Handy–Bessis bounds for the asymmetric double well 0.25x⁶ − x⁵ + x²

A particle on the whole line has H = ½p² + V, with V = 0.25x⁶ − x⁵ + x² and ħ = m = 1. V has a local minimum of −57.6 at x ≈ 3.30; a local minimum of 0 at x = 0; a local maximum of 0.378 at x ≈ 0.808. Bound the lowest level, E₀.

Bounds, including derived ones, are rounded outwards (lower ones down, upper ones up). Widths come from the printed numbers.

The lowest state has no node, so μₜ = ∫xᵗψ dx are the moments of a positive measure. For a test function h, (H − E)h = R with
  R = −0.5h″ + (0.25x⁶ − x⁵ + x² − E)h.
At E = E₀, ∫Rψ dx = 0. Taking h = xᵗ gives
  0.25μₜ₊₆ − μₜ₊₅ + μₜ₊₂ − Eμₜ − 0.5t(t − 1)μₜ₋₂ = 0
With μ₀ = 1, in terms of E, μ₁, μ₂, μ₃, μ₄ and μ₅,
  μ₆ = 4E − 4μ₂ + 4μ₅
  μ₇ = 16E + 4Eμ₁ − 16μ₂ − 4μ₃ + 16μ₅
  μ₈ = 4 + 64E + 16Eμ₁ − 64μ₂ + 4Eμ₂ − 16μ₃ − 4μ₄ + 64μ₅
  μ₉ = 16 + 256E + 12μ₁ + 64Eμ₁ − 256μ₂ + 16Eμ₂ − 64μ₃ + 4Eμ₃ − 16μ₄ + 252μ₅

Their Hankel matrix must be positive. For instance,
  μ₄μ₆ − μ₅² = 4Eμ₄ − 4μ₂μ₄ + 4μ₄μ₅ − μ₅² ≥ 0
Where that fails, some h has R > 0, which the integral above forbids at E₀. At E = −55,
  h = x⁴ − 13x³ + 62.6x² − 132.3x + 103.7
  h″ = 12x² − 78x + 125.2
  R = 0.25x¹⁰ − 4.25x⁹ + 28.65x⁸ − 95.675x⁷ + 159.225x⁶ − 116.7x⁵ + 117.6x⁴ − 847.3x³ + 3540.7x² − 7237.5x + 5640.9
R is positive, with minimum 0.15 at x ≈ 3.31. As h > 0 too, the local energy E + R/h exceeds E, and E₀ > −55 (Barta).
At E = −46,
  h = x⁶ − 19.6x⁵ + 158x⁴ − 670.3x³ + 1578.4x² − 1956.88x + 998.79
  h″ = 30x⁴ − 392x³ + 1896x² − 4021.8x + 3156.8
  R = 0.25x¹² − 5.9x¹¹ + 59.1x¹⁰ − 325.575x⁹ + 1065.9x⁸ − 2087.22x⁷ + 2410.5775x⁶ − 2570.69x⁵ + 8831.4x⁴ − 32594.68x³ + 72657.19x² − 88005.58x + 44365.94
R is positive, with minimum 0.017 at x ≈ 2.92. Here h changes sign at x ≈ 2.77 and 3.74. Kept only where h < 0, so that hR < 0, the test function is a trial state of energy below E, so E₀ < −46.
The table has the best bounds found as more moments are used, each with an exactly checked h. Diagonalization guides the search for E. The interval's width is relative to the first excitation energy, E₁ − E₀ ≈ 12.2.

moments up to | matrix size | E₀ | width | seconds
x⁶ | 4 | ≥ −57.7 | — | 0.01
x⁸ | 5 | ≥ −57.7 | — | 0.02
x¹⁰ | 6 | ≥ −53.8 | — | 0.03
x¹² | 7 | [−53.5, −47.4] | 0.50 | 0.03
x¹⁴ | 8 | [−52.2, −49.5] | 0.22 | 0.04
x¹⁶ | 9 | [−51.60, −50.3] | 0.11 | 0.05
x²⁰ | 11 | [−51.27, −51.02] | 0.020 | 0.07
x²⁴ | 13 | [−51.220, −51.169] | 0.0042 | 0.1
x²⁸ | 15 | [−51.195, −51.1832] | 9.7×10⁻⁴ | 0.2
x³² | 17 | [−51.1888, −51.1861] | 2.2×10⁻⁴ | 0.3
x⁴⁰ | 21 | [−51.18806, −51.18790] | 1.3×10⁻⁵ | 0.4

Any positive factor may multiply both the measure and the test function, which changes the recursion. With moments up to x²⁰, and factors scaled to the diagonalized state's size:

factor | E₀ | width
exp(−0.01x²) | [−51.27, −51.02] | 0.020
exp(−0.02x²) | [−51.27, −51.03] | 0.020
exp(−0.06x²) | [−51.30, −51.04] | 0.021
exp(−0.0005x⁴) | [−51.27, −51.03] | 0.020
exp(−0.001x⁴) | [−51.27, −51.04] | 0.019
exp(−0.003x⁴) | [−51.28, −51.07] | 0.017

With the factor exp(−0.003x⁴),
  R = −0.5h″ + 0.012x³h′ + (0.249928x⁶ − x⁵ + 1.018x² − E)h
  0.249928μₜ₊₆ − μₜ₊₅ + 0.002(6t + 509)μₜ₊₂ − Eμₜ − 0.5t(t − 1)μₜ₋₂ = 0
At E = −54,
  h = x⁶ − 10x⁵ + 30x⁴ − 30x³ + 130x² − 609x + 742.5
  h′ = 6x⁵ − 50x⁴ + 120x³ − 90x² + 260x − 609
  h″ = 30x⁴ − 200x³ + 360x² − 180x + 260
  R = 0.249928x¹² − 3.49928x¹¹ + 17.49784x¹⁰ − 37.49784x⁹ + 63.58064x⁸ − 292.986152x⁷ + 880.55154x⁶ − 1314.12x⁵ + 1740.46x⁴ − 2147.27x³ + 7595.865x² − 32796x + 39965
R is positive, with minimum 0.31 at x ≈ 3.30. Also h > 0, so E₀ > −54.
At E = −49,
  h = x⁸ − 20x⁷ + 167x⁶ − 751x⁵ + 1953x⁴ − 2925.3x³ + 2379.4x² − 986.9x + 264.6
  h′ = 8x⁷ − 140x⁶ + 1002x⁵ − 3755x⁴ + 7812x³ − 8775.9x² + 4758.8x − 986.9
  h″ = 56x⁶ − 840x⁵ + 5010x⁴ − 15020x³ + 23436x² − 17551.8x + 4758.8
  R = 0.249928x¹⁴ − 5.99856x¹³ + 61.737976x¹² − 354.695928x¹¹ + 1240.223384x¹⁰ − 2706.1543784x⁹ + 3751.0086832x⁸ − 4415.6319432x⁷ + 11289.9289488x⁶ − 39726.8662x⁵ + 95671.3348x⁴ − 136846.207x³ + 105141.9628x² − 39582.2x + 10586
R is positive, with minimum 0.037 at x ≈ 2.99. Here h changes sign at x ≈ 2.74 and 3.84, so E₀ < −49.

moments up to | E₀ with this factor | width | seconds
x⁶ | ≥ −57.6 | — | 0.01
x⁸ | [−57.4, 112.4] | 14 | 0.05
x¹⁰ | [−53.9, −3.1] | 4.2 | 0.04
x¹² | [−53.0, −46.5] | 0.53 | 0.04
x¹⁴ | [−52.4, −50.1] | 0.19 | 0.05
x¹⁶ | [−51.48, −50.3] | 0.097 | 0.06
x²⁰ | [−51.28, −51.07] | 0.017 | 0.09
x²⁴ | [−51.217, −51.175] | 0.0034 | 0.1
x²⁸ | [−51.1915, −51.182] | 7.8×10⁻⁴ | 0.2
x³² | [−51.1889, −51.1868] | 1.7×10⁻⁴ | 0.2
x⁴⁰ | [−51.188025, −51.18791] | 9.4×10⁻⁶ | 0.4

E₀ is concave in the coefficient of x⁶ in V, with slope ⟨x⁶⟩. The same method gives E₀ ≥ −52.06284 at 0.2493 and E₀ ≥ −50.32863 at 0.2507. The chords to E₀ ≤ −51.18791 at 0.25 put ⟨x⁶⟩ in [1227, 1250], and diagonalization gives 1239.

Let E* be the lowest level for V = 0.25x⁶ − x⁵ + 0.5x². With test functions exp(−0.003x⁴) h,
  R = −0.5h″ + 0.012x³h′ + (0.249928x⁶ − x⁵ + 0.518x² − E)h
  0.249928μₜ₊₆ − μₜ₊₅ + 0.002(6t + 259)μₜ₊₂ − Eμₜ − 0.5t(t − 1)μₜ₋₂ = 0
  μ₆ = (125000E − 64750μ₂ + 125000μ₅)/31241
  μ₇ = (15625000000E + 3905125000Eμ₁ − 8093750000μ₂ − 2069716250μ₃ + 15625000000μ₅)/976000081
At E = −60,
  h = x⁴ − 13.4x³ + 66.6x² − 145.5x + 118.07
  h′ = 4x³ − 40.2x² + 133.2x − 145.5
  h″ = 12x² − 80.4x + 133.2
  R = 0.249928x¹⁰ − 4.3490352x⁹ + 30.0452048x⁸ − 102.964524x⁷ + 175.57499896x⁶ − 125.4936x⁵ + 96.0972x⁴ − 881.115x³ + 4051.16026x² − 8689.8x + 7017.6
R is positive, with minimum 0.048 at x ≈ 3.32. Also h > 0, so E* > −60.
At E = −50,
  h = x⁶ − 20x⁵ + 165x⁴ − 718.6x³ + 1742.7x² − 2232.5x + 1181.3
  h′ = 6x⁵ − 100x⁴ + 660x³ − 2155.8x² + 3485.4x − 2232.5
  h″ = 30x⁴ − 400x³ + 1980x² − 4311.6x + 3485.4
  R = 0.249928x¹² − 5.99856x¹¹ + 61.23812x¹⁰ − 344.5982608x⁹ + 1154.7395256x⁸ − 2312.22426x⁷ + 2671.1299464x⁶ − 2579.4044x⁵ + 9179.5434x⁴ − 36913.225x³ + 86756.9134x² − 109469.2x + 57322.3
R is positive, with minimum 0.042 at x ≈ 2.92. Here h changes sign at x ≈ 2.80 and 3.77, so E* < −50.
Moments up to x⁴⁰ put E* in [−56.512845, −56.51274], and E* − E₀ in [−5.324935, −5.324715].